Exactly solvable pieces for the mixed-spin (1, 3/2) Heisenberg model on the bilayer Lieb lattice, J = (2/3, 1, 1)

Spins 1 (A sites) and 3/2 (B sites) sit on the infinite bilayer Lieb lattice. Its 2D cell has six sites (A1, A2, B1 to B4), and B1(0,1) is B1 shifted by (0,1) cells. Each cell's eleven bonds form three symmetry classes:
class 1, J₁ = 2/3: A1–B1, A1–B1(0,1), A1–B3, A1–B3(−1,0), A2–B2, A2–B2(0,1), A2–B4, A2–B4(−1,0) (in a layer, making separate nets)
class 2, J₂ = 1: A1–A2 (rungs, making dimers)
class 3, J₃ = 1: B1–B2, B3–B4 (rungs, making dimers)
H = Σ J Sᵢ·Sⱼ counts each bond once, with ħ = 1. Bound the ground-state energy per site, e.

Decimal bounds are rounded outwards (lower ones down, upper ones up). Gaps and percentages come from the printed numbers.

Let cₖ be the mean of ⟨S·S⟩ over class k. The classes have 4/3, 1/6 and 1/3 bonds per site, so e = (8/9)c₁ + (1/6)c₂ + (1/3)c₃. An operator inequality on a small piece, averaged over its symmetry copies, constrains c₁, c₂ and c₃ in any state. Minimizing e under such constraints gives a lower bound. A piece's sites are numbered as listed, and a sum of spins shares its letter with its quantum number.

Single bonds allow −5/2 ≤ c₁ ≤ 3/2 for spins 1 and 3/2, −2 ≤ c₂ ≤ 1 for spins 1 and 1 and −15/4 ≤ c₃ ≤ 9/4 for spins 3/2 and 3/2, so e ≥ −137/36, with the optimum c = (−5/2, −2, −15/4).

Stars.
(a) On the two-arm star {B1, A1, B2}, K = S₂+S₃ and T = S₁+K give S₁·K = (1/2)T(T+1) − (1/2)K(K+1) − 15/8, with minimum −21/4 at (K, T) = (5/2, 1) (next −15/4 at (3/2, 0), then −13/4 at (5/2, 2)). Its bonds 1–2 (class 1) and 1–3 (class 3) give c₁ + c₃ ≥ −21/4, which the last optimum's −25/4 violates.
(b) On the three-arm star {A1, A2, B1, B3}, K = S₂+S₃+S₄ and T = S₁+K give S₁·K = (1/2)T(T+1) − (1/2)K(K+1) − 1, with minimum −5 at (K, T) = (4, 3) (next −4 at (3, 2), then −3 at (2, 1)). Its bonds 1–3, 1–4 (class 1) and 1–2 (class 2) give 2c₁ + c₂ ≥ −5, which the last optimum's −7 violates.
(c) On the three-arm star {B1, A1, A1(0,−1), B2}, K = S₂+S₃+S₄ and T = S₁+K give S₁·K = (1/2)T(T+1) − (1/2)K(K+1) − 15/8, with minimum −27/4 at (K, T) = (7/2, 2) (next −21/4 at (5/2, 1), then −15/4 at (3/2, 0) and (7/2, 3)). Its bonds 1–2, 1–3 (class 1) and 1–4 (class 3) give 2c₁ + c₃ ≥ −27/4, which the last optimum's −35/4 violates.
By (a), (b) and (c), e = (1/9)(c₁ + c₃) + (1/6)(2c₁ + c₂) + (2/9)(2c₁ + c₃) ≥ −7/12 − 5/6 − 3/2 = −35/12, now at c = (−3/2, −2, −15/4).

Complete multipartite pieces.
(d) On the square {A1, B2, A2, B1} (opposite corners first), K = S₁+S₂, L = S₃+S₄ and T = K+L give K·L = (1/2)T(T+1) − (1/2)L(L+1) − (1/2)K(K+1), with minimum −35/4 at (K, L, T) = (5/2, 5/2, 0) (next −31/4 at (5/2, 5/2, 1)). Its bonds 1–4, 2–3 (class 1), 1–3 (class 2) and 2–4 (class 3) give 2c₁ + c₂ + c₃ ≥ −35/4, which the last optimum's −35/4 just meets.
They gain nothing, as c = (−3/2, −2, −15/4) still satisfies the one inequality kept for these pieces.

Trial states give upper bounds.
Put A2, B1 and B3 down and A1, B2 and B4 up in every cell. Then 8 of 8, 1 of 1 and 2 of 2 bonds are antiparallel, so c = (−3/2, −1, −9/4) and e ≤ −9/4 = −2.25.
On each antiparallel bond, with i up and j down, now apply exp(−2iθ SˣᵢSʸⱼ), and write s = sin θ, u = cos θ. These gates commute, and a partner of spin S shortens a site's mean spin by u^(2S). Summing 2S over a site's partners gives m = 14 (A1, A2) and 7 (B1, B2, B3, B4). With g = uᵐ⁻¹, a gated bond's ⟨S·S⟩ is multiplied by gᵢgⱼ + s(gᵢ + gⱼ):
  c₁ = −(3/2)u¹⁹ − (3/2)su⁶ − (3/2)su¹³
  c₂ = −u²⁶ − 2su¹³
  c₃ = −(9/4)u¹² − (9/2)su⁶
At s = 0.11, c ≈ (−1.6477, −1.0569, −2.5688) and e ≤ −2.4970.

Each row keeps the pieces above it, except in the last column. Gaps run from the exact fractions above to the −2.4970 of the gated state, relative to its magnitude.
pieces added | inequalities kept for these pieces (the strongest for each left side) | e ≥ | gap | e ≥ from these and single bonds
single bonds | 6 | −3.8056 | 52% | −3.8056
stars | 7 | −2.9167 | 17% | −2.9167
complete multipartite pieces | 1 | −2.9167 | 17% | −3.4723
The last column also rests on:
  for complete multipartite pieces, e = (5/9)c₁ + (1/6)c₃ + (1/6)(2c₁ + c₂ + c₃) ≥ −25/18 − 5/8 − 35/24 = −125/36
Of the inequalities kept in all rows together, four aren't printed above, as no bound in the table needs them.

So −2.9167 ≤ e ≤ −2.4970. The gated state leaves slack 1.0335 in (a), 0.6477 in (b) and 0.8858 in (c). Multiplied by 1/9, 1/6 and 2/9, that is 27%, 26% and 47% of the gap of 0.4197. With e ≤ −2.4970, the inequalities above force c₁ ≤ −1.027; c₃ ≤ −0.824.

Varying J₁ alone also uses:
  4c₁ ≥ −7, from equal weights on the four-arm star {A1, B1, B3, B1(0,1), B3(−1,0)}
  4c₁ + c₂ ≥ −8, from equal weights on the five-arm star {A1, A2, B1, B3, B1(0,1), B3(−1,0)}
The bound is then a broken line:
J₁ | optimal c | e ≥
0 to 1 | (−3/2, −2, −15/4) | −19/12 − 2J₁
1 to 2 | (−7/4, −1, −13/4) | −5/4 − (7/3)J₁